Cluster expansion of a lattice gas on the checkerboard lattice: how to share the energy among clusters

The infinite checkerboard lattice consists of the integer points (x, y) with x + y odd, with metric R² = x² + y². Only symmetries that also keep the grid of points with x and y both even count. Each site has an occupation n = 0 or 1, and H = Σ V nᵢnⱼ + Σ W nᵢnⱼnₖ − Σ μ nᵢ, counting each pair once, with couplings labelled by symmetry class. W₁ acts on every image of the right triangle (−1,0), (1,0), (0,1) (2 per site). W₂ acts on every image of the right triangle (1,0), (0,1), (2,1) (2 per site).

class | R² | example | pairs per site
1 | 2 | (1,0) to (0,1) | 2
2 | 4 | (−1,0) to (1,0) | 1
2′ | 4 | (0,1) to (2,1) | 1

Bound the ground-state energy per site, E₀, for (V₁, V₂, V₂′, W₁, W₂, μ) = (5, 3, −1, −2, −2, 5), (4, 2, 1, 1, −1, 22) and (3, 2, 1, −1, 1, 15).

With spatial averages θ = ⟨n⟩, P = ⟨nᵢnⱼ⟩ and T = ⟨nᵢnⱼnₖ⟩, the energy per site is E = 2V₁P₁ + V₂P₂ + V₂′P₂′ + 2W₁T₁ + 2W₂T₂ − μθ. If a cluster's energy ε averages to E over its symmetry images, then E₀ ≥ min ε. Equal shares divide each coefficient by the number of such terms in the cluster. Optimized shares, from a linear program, move weight between terms that are congruent under the lattice's symmetries. Consistent marginals also allow differences of congruent products that are not in H, which average to zero too. Every bound is checked exactly on all states. The clusters need not be nested, and a site's letter also stands for its value.

sites | cluster | terms in θ, P₁, P₂, P₂′, T₁, T₂ | states up to symmetry
5 | a (0,−1), b (2,−1), c (1,0), d (0,1), e (2,1) | 5, 4, 2, 2, 2, 2 | 14
8 | a (0,−1), b (−1,0), c (1,0), d (0,1), e (2,1), f (1,2), g (3,2), k (2,3) | 8, 10, 4, 2, 8, 4 | 76
9 | a (1,−2), b (0,−1), c (2,−1), d (−1,0), e (1,0), f (3,0), g (0,1), k (2,1), l (1,2) | 9, 12, 4, 4, 8, 8 | 168
12 | a (0,−1), b (2,−1), c (−1,0), d (1,0), e (3,0), f (0,1), g (2,1), k (−1,2), l (1,2), m (3,2), o (0,3), p (2,3) | 12, 16, 8, 6, 16, 8 | 570

The 5-site cluster can be checked by hand. The table below lists its states up to symmetry, with their sums of the terms in θ, P₁, P₂, P₂′, T₁, T₂, and their energies.
For (5, 3, −1, −2, −2, 5), equal shares for (θ, P₁, P₂, P₂′, T₁, T₂) are (−1, 5/2, 3/2, −1/2, −2, −2), which gives ε₁ ≥ −5/2. Adding (1/4)(a + b + d + e) − c, which averages to 0, gives ε₁′ ≥ −2.
For (4, 2, 1, 1, −1, 22), equal shares are (−22/5, 2, 1, 1/2, 1, −1), which gives ε₂ ≥ −73/5. Adding (49/60)(a + b + d + e) − (49/15)c, which averages to 0, gives ε₂′ ≥ −34/3.
For (3, 2, 1, −1, 1, 15), equal shares are (−3, 3/2, 1, 1/2, −1, 1), which gives ε₃ ≥ −9. Adding (1/2)(a + b + d + e) − 2c, which averages to 0, gives ε₃′ ≥ −7.

abcde | sums of its terms | 2ε₁ | 4ε₁′ | 10ε₂ | 12ε₂′ | 2ε₃ | 2ε₃′
00000 | 0, 0, 0, 0, 0, 0 | 0 | 0 | 0 | 0 | 0 | 0
00001 | 1, 0, 0, 0, 0, 0 | −2 | −3 | −44 | −43 | −6 | −5
00011 | 2, 0, 0, 1, 0, 0 | −5 | −8 | −83 | −80 | −11 | −9
00100 | 1, 0, 0, 0, 0, 0 | −2 | −8 | −44 | −92 | −6 | −10
00101 | 2, 1, 0, 0, 0, 0 | 1 | −1 | −68 | −111 | −9 | −12
00111 | 3, 2, 0, 1, 0, 1 | −1 | −4 | −97 | −136 | −9 | −11
01001 | 2, 0, 1, 0, 0, 0 | −1 | 0 | −78 | −74 | −10 | −8
01010 | 2, 0, 0, 0, 0, 0 | −4 | −6 | −88 | −86 | −12 | −10
01011 | 3, 0, 1, 1, 0, 0 | −4 | −5 | −117 | −111 | −15 | −12
01101 | 3, 2, 1, 0, 1, 0 | 3 | 4 | −72 | −106 | −12 | −14
01110 | 3, 2, 0, 0, 0, 0 | 4 | 6 | −92 | −130 | −12 | −14
01111 | 4, 3, 1, 1, 1, 1 | 1 | 1 | −101 | −131 | −12 | −13
11011 | 4, 0, 2, 2, 0, 0 | −4 | −4 | −146 | −136 | −18 | −14
11111 | 5, 4, 2, 2, 2, 2 | −2 | −4 | −110 | −132 | −12 | −12

For (5, 3, −1, −2, −2, 5), take particles only where x ≡ 1 mod 2 (2-site cell). Its moments (θ, P₁, P₂, P₂′, T₁, T₂) are (1/2, 0, 1/2, 1/2, 0, 0), so E₀ ≤ −3/2. The table gives a lowest state of each cluster under equal shares, and its lower bounds. Gaps, in brackets, are relative to the ordering energy (a uniformly random configuration’s energy minus this one’s), −1/2 + 3/2 = 1. Consistent marginals gain nothing over optimized shares on these clusters.

sites | lowest state | equal | optimized
5 | 00011 | −5/2 (100%) | −2 (50%)
8 | 00111100 | −7/2 (200%) | −3/2
9 | 100101001 | −20/9 (72%) | −3/2
12 | 001010010100 | −2 (50%) | −3/2

So E₀ = −3/2. On 5 sites equal shares pick 00011, which, averaged over the cluster's symmetries, gives ⟨c⟩ = 0 but ⟨a⟩ = 1/2, although these are congruent.

For (4, 2, 1, 1, −1, 22), take vacancies only where y ≡ 1 mod 4 (4-site cell). Its moments are (3/4, 1/2, 1/2, 3/4, 1/4, 1/2), so E₀ ≤ −45/4. Gaps, in brackets, are relative to the ordering energy, −33/4 + 45/4 = 3. Consistent marginals gain nothing over optimized shares on these clusters.

sites | lowest state | equal | optimized
5 | 11011 | −73/5 (112%) | −34/3 (2.8%)
8 | 11011011 | −113/10 (1.7%) | −45/4
9 | 111101111 | −229/18 (49%) | −45/4
12 | 111011110111 | −25/2 (42%) | −45/4

So E₀ = −45/4.

For (3, 2, 1, −1, 1, 15), take vacancies only at (1,0), with periods (2,2), (2,−2) (4-site √2×√2 cell). Its moments are (3/4, 1/2, 1/2, 1/2, 1/4, 1/4), so E₀ ≤ −27/4. Gaps, in brackets, are relative to the ordering energy, −21/4 + 27/4 = 3/2. Consistent marginals gain nothing over optimized shares on these clusters.

sites | lowest state | equal | optimized
5 | 11011 | −9 (150%) | −7 (17%)
8 | 11001111 | −33/4 (100%) | −27/4
9 | 101101101 | −8 (83%) | −27/4
12 | 111010010111 | −47/6 (72%) | −27/4

So E₀ = −27/4.

The linear programs for the two largest clusters took 0.07 s on 9 sites and 0.2 s on 12 sites.